Bottom of the lowest band, from local energies, in a base-centred monoclinic lattice with space group C2

A particle in the infinite continuum has H = −∇² + V, where

V = −2.5 C₁ − 2.5 C₂ − 2.5 C₃
C₁ = cos x cos y
C₂ = cos z
C₃ = sin 2y

The coordinates are the phases bᵢ·r of the conventional cell's reciprocal basis, so ∇² = ∂x² + 0.5∂x∂z + 0.75∂y² + 2∂z², with energies in units of ħ²b₁²/2m. Reciprocal vectors G = (h, j, l) have integer entries with h + j even, and |G|² = h² + 0.5hl + 0.75j² + 2l². Bound the least energy E₀, which is measured from V's mean.

Bounds are rounded outwards (lower ones down, upper ones up). Percentages come from the printed numbers.

Term by term V ≥ −(2.5×1 + 2.5×1 + 2.5×1) = −7.5, and subdividing the cell proves V ≥ v = −6.91. To improve on E₀ ≥ −6.91, write H = (∇ + ∇S)†·(∇ + ∇S) + ε, with S real and periodic. Here ε = V + ∇²S − |∇S|² is the local energy of exp(−S). The first term is nonnegative and annihilates exp(−S), so min ε ≤ E₀ ≤ max ε (Barta).

Build S from C₁, C₂ and C₃. Each symmetrized wave C below has −∇²C = tC, so its coefficient in ∇Cᵢ·∇Cⱼ is that in CᵢCⱼ times (tᵢ + tⱼ − t)/2.

wave | t | size at most
C₁ | 1.75 | 1
C₂ | 2 | 1
C₃ | 3 | 1
C₄ = cos x sin y | 1.75 | 1
C₅ = cos 2y | 3 | 1
C₆ = cos(x − z) cos y | 3.25 | 1
C₇ = cos 2x | 4 | 1
C₈ = cos(x + z) cos y | 4.25 | 1
C₉ = sin 2y cos z | 5 | 1
C₁₀ = cos 2x cos 2y | 7 | 1
C₁₁ = cos x sin 3y | 7.75 | 1
C₁₂ = cos 2z | 8 | 1
C₁₃ = cos 4y | 12 | 1

C₁² = 1/4 + (1/4) C₅ + (1/4) C₇ + (1/4) C₁₀, so |∇C₁|² = 7/16 + (1/16) C₅ − (1/16) C₇ − (7/16) C₁₀
C₁C₂ = (1/2) C₆ + (1/2) C₈, so ∇C₁·∇C₂ = (1/8) C₆ − (1/8) C₈
C₁C₃ = (1/2) C₄ + (1/2) C₁₁, so ∇C₁·∇C₃ = (3/4) C₄ − (3/4) C₁₁
C₂² = 1/2 + (1/2) C₁₂, so |∇C₂|² = 1 − C₁₂
C₂C₃ = C₉, so ∇C₂·∇C₃ = 0
C₃² = 1/2 − (1/2) C₁₃, so |∇C₃|² = 3/2 + (3/2) C₁₃

For S = s₁C₁ + s₂C₂ + s₃C₃, ε has mean −0.4375 s₁² − s₂² − 1.5 s₃², and its terms include C₁ times −2.5 − 1.75 s₁, C₂ times −2.5 − 2 s₂ and C₃ times −2.5 − 3 s₃.

The coefficients −10/7, −1.25 and −5/6 would make ∇²S cancel V. Tuned for a term-by-term estimate, S = −0.5 C₂ − 0.5 C₃ gives
ε = −0.625 − 2.5 C₁ − 1.5 C₂ − C₃ + 0.25 C₁₂ − 0.375 C₁₃.
The waves add up to at most 5.625 in size, so E₀ ≥ −6.25.

Tuned for the true minimum, S = −0.55 C₁ − 0.66 C₂ − 0.48 C₃ gives
ε = −0.91354375 − 1.5375 C₁ − 1.18 C₂ − 1.06 C₃ − 0.396 C₄ − 0.01890625 C₅ − 0.09075 C₆ + 0.01890625 C₇ + 0.09075 C₈ + 0.13234375 C₁₀ + 0.396 C₁₁ + 0.4356 C₁₂ − 0.3456 C₁₃.
Subdivision proves −3.67 ≤ ε ≤ 3.5 everywhere.

Since min ε is concave in S, it can be maximized numerically, and then proved by subdivision. The listed waves join S in order of their terms' sizes in the last ε above. The shortfall is measured from the upper end of −2.739 ≤ E₀ ≤ −2.738, which Ritz's method and a Schur complement give in 529 fully symmetric functions (the ground state is positive, so it has that symmetry).

waves in S | rounded coefficients of C₁, C₂, C₃ | E₀ ≥ | relative shortfall | time
C₁, C₂ and C₃ | −0.55, −0.66, −0.49 | −3.666 | 34% | 64 ms
+ C₄, C₁₂ | −0.76, −0.81, −0.42 | −3.316 | 21% | 0.2 s
+ C₁₀, C₁₁, C₁₃ | −0.86, −0.82, −0.55 | −3.148 | 15% | 0.3 s
+ C₅, C₆, C₇, C₈, C₉ | −0.81, −0.82, −0.55 | −3.018 | 10% | 0.7 s
+ 13 more from the previous row's ε | −0.88, −0.88, −0.60 | −2.900 | 5.9% | 1.0 s

Add one wave to C₁, C₂ and C₃ and optimize again, for six of the ten others. C₄ with a rounded coefficient of −0.18 gives E₀ ≥ −3.452 (removing 23% of the shortfall), C₁₀ with 0.048 gives −3.553 (12%), C₁₁ with 0.060 gives −3.518 (16%), C₁₂ with 0.039 gives −3.533 (14%) and C₁₃ with −0.033 gives −3.544 (13%). C₆ removes little or nothing.

Second-order perturbation theory gives −2.5²×(1/4)/1.75 − 2.5²×(1/2)/2 − 2.5²×(1/2)/3 ≈ −3.497, which is provably too low, by about 28% of |E₀|.